Weighted clusters for the transverse-field Ising ferromagnet on the pendant-spin simple cubic lattice, J = (−1, −1), h = 4

Spins 1/2 with Pauli matrices X, Y, Z sit on the infinite simple cubic lattice with one extra site hanging from every site. Its 3D cell has two sites (A, B), and A(1,0,0) is A shifted by (1,0,0) cells. Each cell's four bonds form two symmetry classes:
class 1, J₁ = −1: A–A(1,0,0), A–A(0,1,0), A–A(0,0,1) (making a connected net)
class 2, J₂ = −1: A–B (to the pendant sites, making dimers)
H = Σ J ZᵢZⱼ − h Σ Xᵢ counts each bond once, with h = 4. Bound the ground-state energy per site, e.

Bounds are rounded outwards (lower ones down, upper ones up). Gaps and percentages come from the printed numbers.

Let z₁, z₂ be the means of ⟨ZZ⟩ over each class and x(A), x(B) those of ⟨X⟩ over each letter's sites. Then e = −1.5 z₁ − 0.5 z₂ − 2x(A) − 2x(B). A site's X term anticommutes with its half of its bonds, of norm 3.5 at an A site and 0.5 at a B site. Their squares add, so e ≥ −(1/2)√(4² + 3.5²) − (1/2)√(4² + 0.5²) ≥ −4.6732.

Any state bounds e from above. These repeat a unit along the given cell vectors, perhaps with commuting or disjoint gates on top, so that interval arithmetic can evaluate them on the infinite lattice.
optimized unit | repeated by | e ≤
two unentangled spins | (1,0,0) (0,1,0) (0,0,1) | −4.2021
two spins with 4 commuting gates exp(−iθSᶻSᶻ), one a bond, in local axes | (1,0,0) (0,1,0) (0,0,1) | −4.2253
one 16-site cluster | (2,0,0) (1,0,−2) (0,2,0) | −4.2189
one 16-site cluster joined by two 4-site gates | (2,0,0) (0,2,0) (0,0,2) | −4.2238

For Anderson's cluster bound, spread one cell's total couplings, −3 for z₁, −1 for z₂, −4 for x(A) and −4 for x(B), over the matching terms in a cluster, to make an operator W. Averaged over its symmetry copies, ⟨W⟩ = 2e in the ground state, so e ≥ λ/2 for its lowest eigenvalue λ. The weights can be tuned, and other terms added with weights that cancel over equivalent places, since neither changes that average. These are six of 40 clusters tried with tuned weights, each the best trade-off of bound and simplicity in its size range, except IV, picked as a weaker contrast:
I, a class-1 square with one of its 20 neighbours: A, A(1,0,0), A(1,1,0), A(0,1,0), B(0,1,0)
II, A with six of its seven neighbours: A, A(−1,0,0), B, A(0,1,0), A(0,−1,0), A(0,0,1), A(0,0,−1)
III, A with its seven neighbours: A, B, A(1,0,0), A(−1,0,0), A(0,1,0), A(0,−1,0), A(0,0,1), A(0,0,−1)
IV, a class-1 bond with two of its twelve neighbours and four further sites: A, A(1,0,0), A(−1,0,0), A(2,0,0), B(−1,0,0), B(2,0,0), A(−2,0,0), A(3,0,0)
V, a class-1 bond with nine of its twelve neighbours: A, A(1,0,0), B, A(0,1,0), A(0,−1,0), A(0,0,1), A(0,0,−1), A(1,1,0), A(1,−1,0), A(1,0,1), A(1,0,−1)
VI, a class-1 bond with its twelve neighbours: A, A(1,0,0), B, B(1,0,0), A(−1,0,0), A(2,0,0), A(0,1,0), A(0,−1,0), A(0,0,1), A(0,0,−1), A(1,1,0), A(1,−1,0), A(1,0,1), A(1,0,−1)

The table has certified lower bounds on e, with the number of free weights in brackets. The gap is from a row's best bound to the best trial state's energy, relative to that energy's magnitude, 4.2253.
cluster | sites | bonds by class | equal weights | tuned weights | added pair terms | added three-site terms | gap | seconds
I | 5 | 4+1 | −4.3803 | −4.3739 (3) | −4.3678 (8) | −4.3678 (20) | 3.4% | 0.1
II | 7 | 5+1 | −4.4321 | −4.2924 (3) | −4.2924 (11) | −4.2924 (39) | 1.6% | 0.6
III | 8 | 6+1 | −4.4340 | −4.2760 (1) | none free | none free | 1.2% | 0.7
IV | 8 | 5+2 | −4.3980 | −4.3520 (4) | −4.3431 (17) | −4.3430 (58) | 2.8% | 1
V | 11 | 13+1 | −4.3395 | −4.2679 (6) | −4.2549 (27) | −4.2538 (155) | 0.67% | 48
VI | 14 | 15+2 | −4.3594 | −4.2517 (5) | −4.2415 (29) | not run | 0.38% | 40
On VI, tuned weights close 80% of the gap from −4.3594 and added pair terms 7.6%. The 7 sites of II beat the 8 of IV by 0.0506.

Number the sites of III from 1 to 8. Each row's terms share its weight evenly.
for | terms | equal weight | mean in a ground state of that W | tuned weight
z₁ | 1–3, 1–4, 1–5, 1–6, 1–7, 1–8 | −3 | 0.541 | −3
z₂ | 1–2 | −1 | 0.230 | −1
x(A) | 1 | −4/7 | 0.474 | −2.4
x(A) | 3, 4, 5, 6, 7, 8 | −24/7 | 0.832 | −1.6
x(B) | 2 | −4 | 0.973 | −4
Equal weights let x(A) be 0.474 on site 1 but 0.832 on the equivalent site 3. Tuning gives these two terms the weights −2.4 and −0.27, and both means become 0.756 in a mixture of the tuned W's lowest states. With these rounded weights, interval Cholesky factorization proves W ≥ −8.5522, so e ≥ −4.2761. The table's −4.2760 comes from a separate certificate, with the weights tuned to seven decimals.

The best lower bound is the table's entry for VI with added pair terms, whose certificate isn't printed. So −4.2415 ≤ e ≤ −4.2253, which is 0.0232 to 0.0394 below the unentangled state's −4.2021. Quantum Monte Carlo on 1024 sites at temperature 1/10 gives an uncertified −4.2300 ± 0.0013.
uncertified mean | optimum of cluster VI | best trial state | difference × coefficient in e
z₁ | 0.4899 | 0.5464 | −0.0848
z₂ | 0.1715 | 0.1742 | −0.0014
x(A) | 0.7275 | 0.6774 | 0.1002
x(B) | 0.9829 | 0.9819 | 0.0020
The last column adds up to 0.0160, which differs from cluster VI's gap of 0.0162 owing to rounding.

Retuning cluster V, without added terms, at other values of h gives these bounds, beside its uncertified means:
h | e ≥ | z₁ | z₂ | x(A) | x(B)
1 | −2.2453 | 0.98 | 0.70 | 0.15 | 0.71
2 | −2.7794 | 0.89 | 0.42 | 0.33 | 0.90
3 | −3.4596 | 0.73 | 0.28 | 0.53 | 0.96
5 | −5.1781 | 0.27 | 0.14 | 0.89 | 0.99
6 | −6.1337 | 0.18 | 0.11 | 0.94 | 0.99
8 | −8.0902 | 0.11 | 0.08 | 0.97 | 1.00
Used as a trial state at another h, the original ground state has energy e + (−0.5 x(A) − 0.5 x(B))(h − 4), which can't be below that row's bound. Since e ≤ −4.2253, h = 5 gives 0.5 x(A) + 0.5 x(B) ≤ (−5.1781 + 4.2253)/(−1) ≤ 0.953 and h = 3 gives 0.5 x(A) + 0.5 x(B) ≥ (−3.4596 + 4.2253)/1 ≥ 0.765.